A sum of squares for a multi-spin Ising model in a transverse field on an infinite chain of period two

Each site has a spin ½ with Pauli matrices X, Y, Z, and a string is a product of these. H is the sum of h over all shifts of the site numbers by multiples of 2. Enclose the ground-state energy per cell, e₀, for
  h = Z₁Z₂Z₃ + Z₂Z₃Z₄ − 2X₁ − X₂

Bounds are rounded outwards (lower ones down, upper ones up). Unless stated otherwise, percentages come from the rounded numbers as printed.

Giving each term its own lowest eigenvalue, e₀ ≥ −5. The aim is to write the energy as a constant plus squares A†A, whose means cannot be negative. H is unchanged by shifts. Average the ground state over them, and write ≃ between operators that then have equal means. In A†A, two strings with real coefficients leave a cross term only if they commute, and a relative factor i reverses that. Take
  A₁ = 9 + 2Z₂Z₃Z₄ + 3Z₃Z₄Z₅ − 10X₄ + 3iY₄Z₅Z₆
    A₁†A₁ = 203 + 36Z₂Z₃Z₄ + 54Z₃Z₄Z₅ − 180X₄ + 12Z₂Z₅ + 12Z₂Z₃X₄Z₅Z₆ + 18Z₃X₄Z₆ + 60Z₄Z₅Z₆ ≃ 203 + 96Z₂Z₃Z₄ + 54Z₁Z₂Z₃ − 180X₂ + 12Z₂Z₅ + 12Z₂Z₃X₄Z₅Z₆ + 18Z₁X₂Z₄
  A₂ = 7 + 2Z₂Z₃Z₄ + 3Z₃Z₄Z₅ − 6X₃ − iY₄Z₅Z₆
    A₂†A₂ = 99 + 28Z₂Z₃Z₄ + 42Z₃Z₄Z₅ − 84X₃ + 12Z₂Z₅ − 4Z₂Z₃X₄Z₅Z₆ − 6Z₃X₄Z₆ ≃ 99 + 28Z₂Z₃Z₄ + 42Z₁Z₂Z₃ − 84X₁ + 12Z₂Z₅ − 4Z₂Z₃X₄Z₅Z₆ − 6Z₁X₂Z₄
  A₃ = 2 − 2X₅ − Z₂Z₅
    A₃² = 9 − 8X₅ − 4Z₂Z₅ ≃ 9 − 8X₁ − 4Z₂Z₅
Let W = A₁†A₁ + 3A₂†A₂ + 12A₃², and compare it with the energy term by term:
operator | coefficient in W | in 180h
Z₁Z₂Z₃ | 54 + 3·42 = 180 | 180
Z₂Z₃Z₄ | 96 + 3·28 = 180 | 180
X₁ | 3·(−84) + 12·(−8) = −348 | −360
X₂ | −180 | −180
Z₂Z₅ | 12 + 3·12 + 12·(−4) = 0 | 0
Z₂Z₃X₄Z₅Z₆ | 12 + 3·(−4) = 0 | 0
Z₁X₂Z₄ | 18 + 3·(−6) = 0 | 0
1 | 203 + 3·99 + 12·9 = 608 | 0
So 180h ≃ W − 608 − 12X₁. As ⟨W⟩ ≥ 0 and no string's mean exceeds 1 in size, e₀ ≥ (−608 − 12)/180 = −31/9 ≥ −3.4445.

For an upper bound, start from the state with X₁ = X₂ = 1, repeated every two sites. With c = cos θ and s = sin θ, U = exp(iθG/2) has U†PU = cP + i·sPG if P anticommutes with G. Apply U, with all its repeats, in turn for
  G = Z₂Y₃Z₄, c₁ = 24/25, s₁ = −7/25
  G = Z₁Y₂Z₃, c₂ = 40/41, s₂ = −9/41
Only products of the fixed strings have nonzero means in the starting state, so ⟨Z₁Z₂Z₃⟩ = c₁²s₂ = −5184/25625, ⟨Z₂Z₃Z₄⟩ = s₁c₂² = −448/1681, ⟨X₁⟩ = c₁c₂² = 1536/1681, ⟨X₂⟩ = c₁²c₂ = 4608/5125. This gives ⟨h⟩ = −5184/25625 − 448/1681 − 2·(1536/1681) − 4608/5125 ≤ −3.1954.

Hence −3.4445 ≤ e₀ ≤ −3.1954, a gap of 7.8% of the trial energy's depth below the spectrum's mean (at 0). A ring of 12 sites gives −3.239 (uncertified). Of the unrounded lower bound's slack in that ring, in shares rounded to add up, the squares in turn hold 12%, 47%, 38%, and the leftover terms 3%.